Two-sided bounds on the three lowest D levels of charges −1, −2, +4 with masses 6, 1, ∞

Particles 1, 2 and 3 have charges −1, −2, +4 and masses 6, 1, ∞, and move in continuous space. With ħ = 1,
H = p₁²/12 + p₂²/2 − 4/r₁ − 8/r₂ + 2/r₁₂,
where r₁ and r₂ are measured from particle 3.
The D sector has L = 2 and even parity. Its continuum starts at E∞ = −48, the 1s energy of the pair (1, 3). Enclose its lowest levels E₁ ≤ E₂ ≤ E₃, relative to the binding energies Bₖ = E∞ − Eₖ.

Bounds and the final ranges are rounded outwards (lower ends down, upper ends up). Gaps, shortfalls and percentages come from the printed numbers, unless stated otherwise.

Dropping the repulsion. Removing the positive term 2/r₁₂ lowers every level and leaves the hydrogenic energies −48/n₁² − 32/n₂², of which those with both particles above 1s lie in the continuum. So E₁ ≥ −51.55556 (1s3d), E₂ ≥ −50.00000 (1s4d), E₃ ≥ −49.28000 (1s5d) and E₄ ≥ −48.88889 (1s6d). Particle 1's orbital is named first. The radial functions begin 1s ∝ exp(−24r₁), 3d ∝ r₂² exp(−(8/3)r₂), 4d ∝ r₂²(1 − (2/3)r₂) exp(−2r₂), 5d ∝ r₂²(1 − 1.07r₂ + 0.244r₂²) exp(−1.6r₂) and 6d ∝ r₂²(1 − (4/3)r₂ + 0.508r₂² − 0.0564r₂³) exp(−(4/3)r₂).

Bazley's projection. Part of the repulsion can be put back: summed over the lowest j of these states, Cauchy–Schwarz gives 1/r₁₂ ≥ Σ |m⟩(D⁻¹)ₘₙ⟨n| with Dₘₙ = ⟨m|r₁₂|n⟩. For 1s3d, 1s4d, 1s5d and 1s6d,
D ≈ [1.31, −0.423, −0.166, −0.0972; −0.423, 2.63, −0.772, −0.303; −0.166, −0.772, 4.31, −1.19; −0.0972, −0.303, −1.19, 6.38],
2D⁻¹ ≈ [1.65, 0.313, 0.138, 0.0657; 0.313, 0.877, 0.192, 0.0822; 0.138, 0.192, 0.534, 0.111; 0.0657, 0.0822, 0.111, 0.339],
whose diagonal keeps 93%, 88%, 83% and 76% of their mean repulsions 1.78, 1.00, 0.640 and 0.444. Adding such a matrix, unrounded, to the j energies and diagonalizing gives the bounds below, for some of the j tried. States left out keep their energies, and are named in brackets where they set a bound.
j | up to | E₁ ≥ | E₂ ≥ | E₃ ≥ | E₄ ≥
1 | 1s3d | −50.03354 | −50.00000 (1s4d) | −49.28000 (1s5d) | −48.88889 (1s6d)
2 | 1s4d | −50.03050 | −49.28000 (1s5d) | −49.11678 | −48.88889 (1s6d)
3 | 1s5d | −50.02611 | −49.14437 | −48.88889 (1s6d) | −48.67758
4 | 1s6d | −50.02395 | −49.14294 | −48.73118 | −48.65307 (1s7d)
5 | 1s7d | −50.02272 | −49.14191 | −48.73101 | −48.50685
15 | 1s17d | −50.02005 | −49.13956 | −48.72960 | −48.50636

Temple and Lehmann. Take the bound on E₄, rounded down, as ρ = −48.507. No level lies between E₃ and ρ, so (H − E₃)(H + 48.507) ≥ 0. Any ψ with ⟨H⟩ < −48.507 and variance σ² then gives E₃ ≥ ⟨H⟩ − σ²/(−48.507 − ⟨H⟩). Temple's bound uses the third Rayleigh–Ritz function, and Lehmann's the function that maximizes the right-hand side, among
ψ = [w₂²P(Ω) + w₁w₂P(Ω − 2) + w₁²P(Ω − 4)] exp(−24r₁ − 1.2r₂) + [w₂²P(Ω − 1) + w₁w₂P(Ω − 2)] exp(−18r₁ − 18r₂),
where wⱼ = xⱼ + iyⱼ, and each P(n) is any polynomial of degree n in r₁, r₂, r₁₂ (absent for n < 0). For φ = w₂² exp(−24r₁ − 1.2r₂), with θᵢ the angle at particle i,
Hφ/φ ≈ −48.72 − 4.4/r₂ + 2/r₁₂,
[H, r₁₂]φ/φ ≈ −19/(6r₁₂) + 4 cos θ₁ + 1.2 cos θ₂ + 2w₁/(w₂r₁₂),
so a factor 1 + (12/7)r₁₂ cancels φ's pole at r₁₂ = 0. The table gives the Ritz upper bound, that function's variance, the two lower bounds, and the gap from Lehmann to Ritz.
Ω | terms | Ritz | σ² | Temple | Lehmann | gap/B₃ | seconds
1 | 5 | −1.47 | 769 | – | – | – | 0.01
2 | 16 | −48.7200 | 0.00139 | −48.7266 | −48.7255 | 0.0076 | 0.04
3 | 38 | −48.7200 | 0.00126 | −48.7260 | −48.7238 | 0.0053 | 0.1
4 | 76 | −48.7200 | 8.20e-4 | −48.7239 | −48.7220 | 0.0028 | 0.2
5 | 135 | −48.72002 | 4.02e-4 | −48.7220 | −48.72084 | 0.0011 | 0.9
6 | 220 | −48.72002 | 1.54e-4 | −48.72075 | −48.72033 | 4.3e-4 | 3
Up to Ω = 1 the Ritz value exceeds −48.507, so no lower bound is given. Interval arithmetic certifies −48.72033 ≤ E₃ ≤ −48.72002, and the upper bound gives the scale B₃ ≈ 0.7200.

A certificate of 10 terms:
ψ = (1 − 0.803r₂ + 0.0102r₁₂ + 0.138r₂² − 0.00631r₂r₁₂ + 0.000853r₂²r₁₂) w₂² exp(−24r₁ − 1.2r₂) + (−0.000484) w₁w₂ exp(−24r₁ − 1.2r₂) + (−23.5r₂² + 25r₂r₁₂ − 5.94r₁r₁₂) w₂² exp(−18r₁ − 18r₂)
has ⟨H⟩ ≈ −48.71998 and σ² ≈ 8.90e-4. Subtracting 8.90e-4/0.21298 gives E₃ ≥ −48.7242, which is 0.0058 B₃ short of the upper bound. Refitting without each term in turn, with unrounded coefficients, multiplies the shortfall by 70, 80, 1.2, 92, 1.2, 1.2, 1.0, 1.2, 1.2, 1.0.

Uncertified moments of three trial functions for E₃, where a cusp is the mean logarithmic slope of ψ at contact:
function | Ritz, Ω = 2 | Lehmann, Ω = 2 | Ritz, Ω = 6
⟨r₁⟩ | 0.06250 | 0.06250 | 0.06250
⟨r₂⟩ | 5.750 | 5.758 | 5.750
⟨r₁₂⟩ | 5.750 | 5.758 | 5.750
⟨1/r₁₂⟩ | 0.2400 | 0.2390 | 0.2400
cusp in r₁ (Kato's value: −24) | −24.00 | −24.00 | −24.00

Level 2. The lower bound on E₃, rounded down, now serves as ρ = −48.721, with
ψ = [w₂²P(Ω) + w₁w₂P(Ω − 2) + w₁²P(Ω − 4)] exp(−24r₁ − 2r₂) + [w₂²P(Ω − 1) + w₁w₂P(Ω − 2)] exp(−18r₁ − 18r₂). Its first term has Hφ/φ ≈ −50 − 2/r₂ + 2/r₁₂.
Ω | terms | Ritz | σ² | Temple | Lehmann | gap/B₂ | seconds
1 | 5 | −48.857 | 0.623 | −53.5 | −50.1 | 1.1 | 0.02
2 | 16 | −49.094 | 0.142 | −49.48 | −49.174 | 0.071 | 0.05
3 | 38 | −49.1217 | 0.0366 | −49.214 | −49.1285 | 0.0060 | 0.1
4 | 76 | −49.12479 | 0.00487 | −49.137 | −49.12548 | 6.1e-4 | 0.3
5 | 135 | −49.125033 | 5.30e-4 | −49.1264 | −49.125126 | 8.3e-5 | 0.8
6 | 220 | −49.1250475 | 3.50e-5 | −49.125135 | −49.125066 | 1.6e-5 | 3
At Ω = 2, by the unrounded values, Lehmann gives up about 0.012 in ⟨H⟩ to cut σ² from 0.142 to 0.0330. So −49.125066 ≤ E₂ ≤ −49.1250475, and the upper bound gives the scale B₂ ≈ 1.125.

A certificate of 9 terms:
ψ = (1 − 0.0977r₂ − 0.544r₁r₂ + 0.544r₁r₁₂ − 0.106r₂³ + 0.125r₁r₂² − 0.125r₁r₁₂²) w₂² exp(−24r₁ − 2r₂) + (−20.2r₂² + 16r₂r₁₂) w₂² exp(−18r₁ − 18r₂)
has ⟨H⟩ ≈ −49.11620 and σ² ≈ 0.005846. Subtracting 0.005846/0.3952 gives E₂ ≥ −49.1310, which is 0.0053 B₂ short of the upper bound. Refitted without each term in turn, the shortfall grows by factors of 43, 1.7, 1.5, 1.5, 150, 1.4, 1.4, 1.2, 1.2.

Lehmann's bound on E₂ at Ω = 4, with other proved values of ρ, each rounded down, and its shortfall from the upper bound −49.1250475:
level that ρ bounds, and how | ρ | E₂ ≥ | shortfall/B₂
E₃, Bazley, j = 2 | −49.11678 | −49.183 | 0.052
E₃, Bazley, j = 15 | −48.73 | −49.12552 | 4.2e-4
E₃, as above | −48.721 | −49.12548 | 3.8e-4

Level 1. The lower bound on E₂, rounded down, now serves as ρ = −49.126, with
ψ = [w₂²P(Ω) + w₁w₂P(Ω − 2) + w₁²P(Ω − 4)] exp(−24r₁ − 2.6r₂) + [w₂²P(Ω − 1) + w₁w₂P(Ω − 2)] exp(−18r₁ − 18r₂). Its first term has Hφ/φ ≈ −51.38 − 0.2/r₂ + 2/r₁₂.
Ω | terms | Ritz | σ² | Temple | Lehmann | gap/B₁ | seconds
0 | 1 | −49.82 | 0.502 | −50.55 | −50.55 | 0.37 | 0.01
1 | 5 | −49.9859 | 0.0760 | −50.075 | −50.016 | 0.015 | 0.01
2 | 16 | −49.9992 | 0.0135 | −50.015 | −50.0018 | 0.0013 | 0.04
3 | 38 | −50.00006 | 0.00138 | −50.0017 | −50.00045 | 2.0e-4 | 0.1
4 | 76 | −50.000101 | 1.87e-4 | −50.00032 | −50.000169 | 3.4e-5 | 0.4
5 | 135 | −50.0001029 | 2.42e-5 | −50.000131 | −50.000116 | 6.6e-6 | 1
6 | 220 | −50.0001030 | 7.00e-6 | −50.0001111 | −50.0001076 | 2.3e-6 | 3
At Ω = 2, by the unrounded values, Lehmann gives up about 0.0021 in ⟨H⟩ to cut σ² from 0.0135 to 0.00403. So −50.0001076 ≤ E₁ ≤ −50.0001030, and the upper bound gives the scale B₁ ≈ 2.000.

A certificate of 8 terms:
ψ = (1 + 0.33r₂ + 0.21r₁₂ + 0.34r₂² − 0.39r₁r₂ + 0.39r₁r₁₂ − 0.11r₁₂² + 0.019r₁₂³) w₂² exp(−24r₁ − 2.6r₂)
has ⟨H⟩ ≈ −49.99823 and σ² ≈ 0.00283. Subtracting 0.00283/0.87223 gives E₁ ≥ −50.0015, which is 7.0e-4 B₁ short of the upper bound. Refitted without each term in turn, the shortfall grows by factors of 140, 3.3, 2.3, 10, 1.6, 1.6, 1.8, 1.5.

What mattered for E₁. With the space at Ω = 4 restricted in one way at a time, the unrounded bounds lie this far from the unrounded Ritz value at Ω = 6, in units of B₁:
restriction | terms | Ritz above | Lehmann below
full space | 76 | 9.3e-7 | 3.3e-5
without exp(−18r₁ − 18r₂) | 46 | 2.4e-6 | 1.6e-4
no r₁₂ in P | 38 | 2.7e-5 | 0.0017
even powers of r₁₂ in P | 50 | 4.1e-6 | 3.9e-4
P linear in r₁₂ | 60 | 9.9e-7 | 4.4e-5
P quadratic in r₁₂ | 71 | 9.3e-7 | 3.3e-5
only the factor w₂² | 55 | 3.2e-6 | 1.7e-4
exact cusps for each factor and exponential | 52 | 6.5e-5 | 0.0058

Bazley's slack. At j = 15, with an eigenvector of about 0.944 1s3d − 0.324 1s4d − 0.058 1s5d − 0.028 1s6d + …, the bound E₁ ≥ −50.02005 falls short of the best upper bound by 0.010 B₁. By the unrounded bounds, adding the single state 2p2p recovers 1.2% of the shortfall, 2s3d 0.0091%, 2p3p 0.66%, 3p2p 0.17% and 3s3d 0.0012%. Adding 3d2s recovers under 0.001%. These gains needn't add, and these states together recover 1.8%.

What follows. Far out, particle 2 feels −6/r, so B = 18/ν² defines an effective quantum number ν. The last 3 columns show how far each lower bound falls short of the best upper one, divided by that level's scale.
k | Bₖ | ν | no repulsion | Bazley | Lehmann
1 | 2.0001030 to 2.0001076 | 2.999919 to 2.999923 | 0.78 | 0.010 | 2.3e-6
2 | 1.1250475 to 1.1250660 | 3.99988 to 3.99992 | 0.78 | 0.013 | 1.6e-5
3 | 0.72002 to 0.72033 | 4.998 to 5.000 | 0.78 | 0.013 | 4.3e-4